The saturation field of the spin-(5/2, ½, ½) Heisenberg diamond chain with bonds between its nodes

Each cell n ∈ ℤ has spins aₙ, bₙ and cₙ of lengths 5/2, ½ and ½ (ħ = 1), and

H = H₀ − h Sᶻ_total, with H₀ = Σₙ [aₙ·bₙ + aₙ·cₙ + bₙ·aₙ₊₁ + cₙ·aₙ₊₁ + 2 bₙ·cₙ + 0.5 aₙ·aₙ₊₁].

Bracket h_sat, the least h at which the polarized state is a ground state.

Upper bounds are rounded up, after adding a tiny safety margin.

The polarized state has ⟨H₀⟩ = 4 × 5/4 + 2 × 1/4 + 0.5 × 25/4 = 8.625 per cell. A magnon (one spin lowered by a step) of momentum k costs an eigenvalue of h + T, where the Hermitian matrix T has

T_aa = −4.5 + 2.5 cos k, T_bb = −6, T_cc = −6, T_ab = 0.5√5 (1 + e^(−ik)), T_ac = 0.5√5 (1 + e^(−ik)), T_bc = 1.

With u = cos k, det(h + T) = (h − 7)²(h + 2.5u − 2.5). The largest root in h is the same at every k (a flat band). Below it a magnon lowers the energy, so h_sat ≥ h₁ = 7.

For each spin let ν = s − Sᶻ and β = S⁺/√(2s). Then, summing the quadratic form over sites, H = const + β†(h + T)β + V, with

V = Σₙ [ν(aₙ)ν(bₙ) + ν(aₙ)ν(cₙ) + ν(bₙ)ν(aₙ₊₁) + ν(cₙ)ν(aₙ₊₁) + 2 ν(bₙ)ν(cₙ) + 0.5 ν(aₙ)ν(aₙ₊₁) + (h − 4.5) ν(aₙ)(ν(aₙ) − 1)/5].

At h = 7, with |A|² = A†A, β†(h + T)β = Σₙ [(1/4) |a⁺ₙ + 2b⁺ₙ + 2c⁺ₙ + a⁺ₙ₊₁|²]. Every part is nonnegative at h₁, so h_sat = h₁ exactly.

For comparison, H is the sum of the translates of

K = a₁·b₁ + a₁·c₁ + b₁·a₂ + c₁·a₂ + 2 b₁·c₁ + (1/2) a₁·a₂ − h[(1/2) (aᶻ₁ + aᶻ₂) + bᶻ₁ + cᶻ₁],

whose polarized state lies below all its states with 1, 2, 3 and 4 magnons beyond h ≈ 7.00000, 6.500, 6.000 and 5.500 respectively (no larger number needs more than the highest of these), so h_sat ≤ 7.00001.

With coupling g on aₙ·aₙ₊₁, the cluster a₁…c₂ confirms each h₁ as h_sat to 0.00001:

g | h₁ | reached at
−0.5 | 7 | every k
0.25 | 7 | every k
0.75 | 9.5 | k = π
1 | 12 | k = π
1.5 | 17 | k = π
2 | 22 | k = π